NH₄¹⁰⁺ as a regular pentagon, lowest π state: a two-sided bound from Temple's inequality, with the next level bounded by Sturmians

An electron moves around these fixed nuclei, with positions (x, y, z) in bohr:
  1: charge 7 at (0.01, 0, 0)
  2: charge 1 at (−0.58, 0.81, 0)
  3: charge 1 at (−1.53, 0.5, 0)
  4: charge 1 at (−1.53, −0.5, 0)
  5: charge 1 at (−0.58, −0.81, 0)
E is the lowest level that is odd in z. In atomic units, without the constant repulsion between the nuclei, H = −∇²/2 + V, where V is the sum over the nuclei of −(charge)/(distance from the nucleus). The lowest such state is χ = z times a positive function, as it has no nodes beyond those that its symmetry forces. Since ∇²χ = 0, ∇²(χf) = χΔf, where Δf = ∇²f + 2∇χ·∇f/χ.
A variational calculation with many Gaussians gives E ≈ −9.130 (computed). It guides the search, but the proof does not rely on it. The task is to bound E from both sides, without a basis set. Proved bounds are rounded outwards at each step, and the window comes from the printed bounds.

Let E₁ be the next level among states that are odd in z and even in y, as the lowest one is. On these states (H − E)(H − E₁) ≥ 0, as no level lies between. For a trial state with mean ⟨H⟩ < E₁ and variance σ² = ⟨H²⟩ − ⟨H⟩², that gives
  ⟨H⟩ − σ²/(E₁ − ⟨H⟩) ≤ E ≤ ⟨H⟩ (Temple's inequality).
E₁ may be replaced by a proved lower bound that is still above ⟨H⟩, but not by a variational estimate, which is too high. So first bound E₁ from below.

Let T = (k² − ∇²)/2. By the Birman–Schwinger principle, H has as many levels below −k²/2 as −kT⁻¹V has eigenvalues above k. For one nucleus of charge Z, that operator's eigenvalues are Z/n, and its eigenfunctions are the Sturmians of shell n, which are hydrogen-like orbitals that all have the exponent k. Keep the shells n ≤ N on each nucleus, and raise its other eigenvalues to Z/(N + 1). In the inner product ⟨f|T|g⟩, that gives
  −kT⁻¹V ≤ C + F,
where the number C is the sum of Z/(N + 1) over the nuclei, and F is the sum of Z(1/n − 1/(N + 1)) times the projection on each shell that is kept. F has finite rank, so its eigenvalues are those of a small matrix of the Sturmians' overlaps. These are polynomials times exponentials, such as (1 + kR) exp(−kR) for two 1s Sturmians a distance R apart. If C plus F's second largest eigenvalue on these states is at most k, then E₁ ≥ −k²/2. Each step tries one more shell on each group of nuclei, up to N = 3, and keeps the best if it gains enough. Here are the smallest such k, rounded up, as shells are added, where N is listed for the groups of nuclei {1}, {2, 5} and {3, 4}:
  N | size of the matrix | C | k | F's two largest eigenvalues | −k²/2, rounded down
  2, 2, 2 | 3 | 3.667 | 3.89 | 1.183, 0.221 | −7.6
  3, 2, 2 | 5 | 3.083 | 3.74 | 1.769, 0.647 | −7.0 (kept)
  2, 3, 2 | 6 | 3.500 | 3.79 | 1.236, 0.283 | −7.2
  2, 2, 3 | 6 | 3.500 | 3.84 | 1.190, 0.337 | −7.4
  3, 3, 2 | 8 | 2.917 | 3.64 | 1.828, 0.713 | −6.7
  3, 2, 3 | 8 | 2.917 | 3.63 | 1.781, 0.702 | −6.6 (kept)
  3, 3, 3 | 11 | 2.750 | 3.53 | 1.848, 0.777 | −6.3 (kept)
At k = 3.53, the condition was verified in interval arithmetic, which proves E₁ ≥ −6.3.

Terms that are alike share a coefficient, and are written as sums:
  Σ is over all the nuclei
  Σ_A is over nucleus 1
  Σ_B is over nuclei 2 and 5
  Σ_K is over the pairs (1, 2) and (1, 5), 1.0 apart
  Σ_L is over the pairs (2, 3) and (5, 4), 1.0 apart
  Σ_M is over the pair (3, 4), 1.0 apart
Inside a sum, a is the electron's distance from the first nucleus and b from the second. So |∇a| = 1 and Δa = 4/a, and c = ∇a·∇b is the cosine of the angle between the directions to the two nuclei. Also r² = x² + y² + z².

Now take ψ = χP, with P a combination of Slater-like functions, so that Hψ = χ(VP − ΔP/2). The variance is the mean square of Hψ/ψ − ⟨H⟩, the deviation of the local energy. The tables of regions show where that is large, but do not steer the search. Each round scans a fixed list of functions, with exponents and constants sized from the variational calculation, skipping any that are nearly combinations of those in use. Of the candidates that do not raise ⟨H⟩ too far, it keeps the one that gives the least σ². The others shown are sampled afterwards, favouring a low σ² or ⟨H⟩ but leaving out near-ties with the one kept. These rounds are only computed, and the last state is then treated rigorously.

Using the computed E, draw an exponent at random near 0.9√(−2E), and round it. Start with equal orbitals on all the nuclei, P = Σ(exp(−4a)).
Then ⟨H⟩ ≈ −5.19 and σ² ≈ 41. As ⟨H⟩ is above −6.3, this gives no lower bound yet.

Round 1. The variance comes from these regions:
  region | probability | share of σ² | mean deviation there
  within 0.3 of nucleus 1 | 1% | 1% | −4.0
  within 0.3 of nucleus 2 or 5 | 3% | 28% | 18
  within 0.3 of nucleus 3 or 4 | 3% | 34% | 20
  in between | 83% | 34% | −0.7
  over 1 from every nucleus | 10% | 3% | −3.5
Some of the candidates have these Laplacians:
  f = Σ_K(exp(−3.2a − 0.8b)), Δf = Σ_K((−12.8/a − 3.2/b + 0.64(17 + 8c)) exp(−3.2a − 0.8b)).
  f = Σ_B(exp(−6a)), Δf = Σ_B((36 − 24/a) exp(−6a)).
  f = Σ_L((a − b)² exp(−2a − 2b)), Δf = Σ_L((8(a − b)/a − 8(a − b)²/a − 8(a − b)/b − 8(a − b)²/b + 4(1 − c) + 8(1 + c)(a − b)²) exp(−2a − 2b)).
  f = Σ_K(b exp(−4a)), Δf = Σ_K((4/b − 16b/a + 16b − 8c) exp(−4a)).
  f = Σ_L(ab exp(−2a − 2b)), Δf = Σ_L((4a/b + 4b/a − 12a − 12b + 2c + 8ab − 4ac − 4bc + 8abc) exp(−2a − 2b)).
With the coefficients that minimize σ² for each of the 90 candidates, the results include:
  function | its coefficient | ⟨H⟩ | σ²
  Σ_K(exp(−3.2a − 0.8b)) | 570 | −9.110 | 0.307
  Σ_B(exp(−6a)) | −0.82 | −5.540 | 31.3
  Σ_L((a − b)² exp(−2a − 2b)) | −5.7 | −6.732 | 14.2
  Σ_K(b exp(−4a)) | 42 | −8.875 | 1.85
  Σ_L(ab exp(−2a − 2b)) | 29 | −6.012 | 3.41
Keep Σ_K(exp(−3.2a − 0.8b)). Rounded, P = Σ(exp(−4a)) + 600 Σ_K(exp(−3.2a − 0.8b)).
Then ⟨H⟩ ≈ −9.11 and σ² ≈ 0.31. Temple's correction is about 0.31/2.8 ≈ 0.11.

Round 2. The variance comes from these regions:
  region | probability | share of σ² | mean deviation there
  within 0.3 of nucleus 1 | 6% | 40% | −1.0
  within 0.3 of nucleus 2 or 5 | under 0.5% | 2% | 1.8
  over 1 from every nucleus | 10% | 1% | −0.04
  elsewhere | 84% | 57% | 0.07
Some of the candidates have these Laplacians:
  f = Σ_K((a − b) exp(−4a)), Δf = Σ_K((4/a − 4/b − 24 + 16b/a + 16a − 16b + 8c) exp(−4a)).
  f = Σ_B(a² exp(−4a)), Δf = Σ_B((10 − 32a + 16a²) exp(−4a)).
  f = Σ_K(exp(−4a)/(2 + b)), Δf = Σ_K((−16/(a(2 + b)) + 16/(2 + b) − 4/(b(2 + b)²) + 8c/(2 + b)² + 2/(2 + b)³) exp(−4a)).
  f = Σ_A(a² exp(−10a)), Δf = Σ_A((10 − 80a + 100a²) exp(−10a)).
With the coefficients that minimize σ² for each of the 89 candidates, the results include:
  function | its coefficient | ⟨H⟩ | σ²
  Σ_K((a − b) exp(−4a)) | −160 | −9.1223 | 0.0801
  Σ_B(a² exp(−4a)) | no gain (meaning under about 1%)
  Σ_K(exp(−4a)/(2 + b)) | 270 | −9.1179 | 0.134
  Σ_L(ab exp(−2a − 2b)) | 28 | −9.1094 | 0.299
  Σ_K(b exp(−4a)) | 83 | −9.1183 | 0.0736
  Σ_A(a² exp(−10a)) | −720 | −9.1083 | 0.298
Keep Σ_K(b exp(−4a)). Rounded, P = Σ(exp(−4a)) + 400 Σ_K(exp(−3.2a − 0.8b)) + 80 Σ_K(b exp(−4a)).
Then ⟨H⟩ ≈ −9.118 and σ² ≈ 0.074. Temple's correction is about 0.074/2.8 ≈ 0.026.

Round 3. The variance comes from these regions:
  region | probability | share of σ² | mean deviation there
  within 0.3 of nucleus 1 | 6% | 17% | −0.40
  within 0.3 of nucleus 2 or 5 | under 0.5% | 1% | 0.6
  over 1 from every nucleus | 11% | 18% | 0.22
  elsewhere | 83% | 64% | within ±0.005
Some of the candidates have these Laplacians:
  f = x² exp(−6√(0.3 + r²)), Δf = (2 + 36r²x²/(0.3 + r²) + 6r²x²/((0.3 + r²)√(0.3 + r²)) − 54x²/√(0.3 + r²)) exp(−6√(0.3 + r²)).
  f = Σ_A(exp(−4a)/(2 + a)), Δf = Σ_A((−16/(a(2 + a)) + 16/(2 + a) − 4/(a(2 + a)²) + 8/(2 + a)² + 2/(2 + a)³) exp(−4a)).
With the coefficients that minimize σ² for each of the 88 candidates, the results include:
  function | its coefficient | ⟨H⟩ | σ²
  Σ_B(exp(−6a)) | −1.3 | −9.1186 | 0.0727
  Σ_K(exp(−4a)/(2 + b)) | 130 | −9.1219 | 0.0493
  x² exp(−6√(0.3 + r²)) | no gain
  Σ_A(exp(−4a)/(2 + a)) | 170 | −9.1226 | 0.0479
Keep Σ_A(exp(−4a)/(2 + a)). Rounded, P = Σ(exp(−4a)) + 500 Σ_K(exp(−3.2a − 0.8b)) + 70 Σ_K(b exp(−4a)) + 200 Σ_A(exp(−4a)/(2 + a)).
Then ⟨H⟩ ≈ −9.123 and σ² ≈ 0.048. Temple's correction is about 0.048/2.8 ≈ 0.017.

Round 4. The variance comes from these regions:
  region | probability | share of σ² | mean deviation there
  within 0.3 of nucleus 1 | 7% | 4% | 0.07
  within 0.3 of nucleus 2 or 5 | under 0.5% | 1% | 0.6
  over 1 from every nucleus | 10% | 14% | 0.09
  elsewhere | 83% | 81% | −0.02
Some of the candidates have these Laplacians:
  f = Σ_M(exp(−2a − 4b) + exp(−4a − 2b)), Δf = Σ_M((−8/a − 16/b + 20 + 16c) exp(−2a − 4b) + (−16/a − 8/b + 20 + 16c) exp(−4a − 2b)).
  f = y² exp(−6√(0.3 + r²)), Δf = (2 + 36r²y²/(0.3 + r²) + 6r²y²/((0.3 + r²)√(0.3 + r²)) − 54y²/√(0.3 + r²)) exp(−6√(0.3 + r²)).
  f = Σ_K(exp(−4a)/(0.5 + b)), Δf = Σ_K((−16/(a(0.5 + b)) + 16/(0.5 + b) − 4/(b(0.5 + b)²) + 8c/(0.5 + b)² + 2/(0.5 + b)³) exp(−4a)).
  f = Σ_K(exp(−4a − 2b)), Δf = Σ_K((−16/a − 8/b + 20 + 16c) exp(−4a − 2b)).
With the coefficients that minimize σ² for each of the 87 candidates, the results include:
  function | its coefficient | ⟨H⟩ | σ²
  Σ_B(exp(−6a)) | −1.4 | −9.1229 | 0.0471
  Σ_M(exp(−2a − 4b) + exp(−4a − 2b)) | no gain
  y² exp(−6√(0.3 + r²)) | −1100 | −9.1248 | 0.0331
  Σ_K(exp(−4a)/(0.5 + b)) | −170 | −9.1261 | 0.0313
  Σ_K((a − b) exp(−4a)) | 36 | −9.1225 | 0.0470
  Σ_K(exp(−4a − 2b)) | −180 | −9.1270 | 0.0224
Keep Σ_K(exp(−4a − 2b)). Rounded, P = Σ(exp(−4a)) + 270 Σ_K(exp(−3.2a − 0.8b)) − 0.6 Σ_K(b exp(−4a)) + 220 Σ_A(exp(−4a)/(2 + a)) − 180 Σ_K(exp(−4a − 2b)).
Then ⟨H⟩ ≈ −9.1270 and σ² ≈ 0.022. Temple's correction is about 0.022/2.8 ≈ 0.0079.

Round 5. The variance comes from these regions:
  region | probability | share of σ² | mean deviation there
  within 0.3 of nucleus 1 | 7% | 2% | −0.04
  within 0.3 of nucleus 2 or 5 | under 0.5% | 1% | −0.32
  within 0.3 of nucleus 3 or 4 | under 0.5% | 2% | 2.2
  in between | 83% | 85% | within ±0.005
  over 1 from every nucleus | 10% | 10% | 0.01
Some of the candidates have these Laplacians:
  f = x² exp(−4√(1 + r²))/(1 + r²), Δf = (2/(1 + r²) − 36x²/((1 + r²)√(1 + r²)) − 18x²/(1 + r²)² + 16r²x²/(1 + r²)² + 20r²x²/((1 + r²)²√(1 + r²)) + 8r²x²/(1 + r²)³) exp(−4√(1 + r²)).
  f = x² exp(−4√(0.3 + r²))/(0.3 + r²), Δf = (2/(0.3 + r²) − 36x²/((0.3 + r²)√(0.3 + r²)) − 18x²/(0.3 + r²)² + 16r²x²/(0.3 + r²)² + 20r²x²/((0.3 + r²)²√(0.3 + r²)) + 8r²x²/(0.3 + r²)³) exp(−4√(0.3 + r²)).
  f = z² exp(−4√(0.3 + r²))/(0.3 + r²), Δf = (6/(0.3 + r²) − 36z²/((0.3 + r²)√(0.3 + r²)) − 18z²/(0.3 + r²)² + 16r²z²/(0.3 + r²)² + 20r²z²/((0.3 + r²)²√(0.3 + r²)) + 8r²z²/(0.3 + r²)³) exp(−4√(0.3 + r²)).
  f = Σ_B(a² exp(−6a)), Δf = Σ_B((10 − 48a + 36a²) exp(−6a)).
  f = Σ_A(a exp(−6a)), Δf = Σ_A((4/a − 36 + 36a) exp(−6a)).
With the coefficients that minimize σ² for each of the 85 candidates, the results include:
  function | its coefficient | ⟨H⟩ | σ²
  x² exp(−4√(1 + r²))/(1 + r²) | 370 | −9.1284 | 0.0154
  x² exp(−4√(0.3 + r²))/(0.3 + r²) | 43 | −9.1280 | 0.0173
  z² exp(−4√(0.3 + r²))/(0.3 + r²) | −14 | −9.1271 | 0.0216
  Σ_B(a² exp(−6a)) | no gain
  Σ_A(a exp(−6a)) | 15 | −9.1269 | 0.0217
Keep x² exp(−4√(1 + r²))/(1 + r²). Rounded, P = Σ(exp(−4a)) + 280 Σ_K(exp(−3.2a − 0.8b)) − 7 Σ_K(b exp(−4a)) + 260 Σ_A(exp(−4a)/(2 + a)) − 200 Σ_K(exp(−4a − 2b)) + 400x² exp(−4√(1 + r²))/(1 + r²).
Then ⟨H⟩ ≈ −9.1285 and σ² ≈ 0.016. Temple's correction is about 0.016/2.8 ≈ 0.0057.
One more round still finds a gain, but only five rounds were planned, so stop here.

For the last state kept, integration with interval arithmetic on boxes, with separate bounds at the nuclei and far away, gives −9.12894 ≤ ⟨H⟩ ≤ −9.12803 and σ² ≤ 0.0158. Temple's correction is at most 0.0158/2.82 ≤ 0.00561, which proves −9.13455 ≤ E ≤ −9.12803, a window of 0.0065.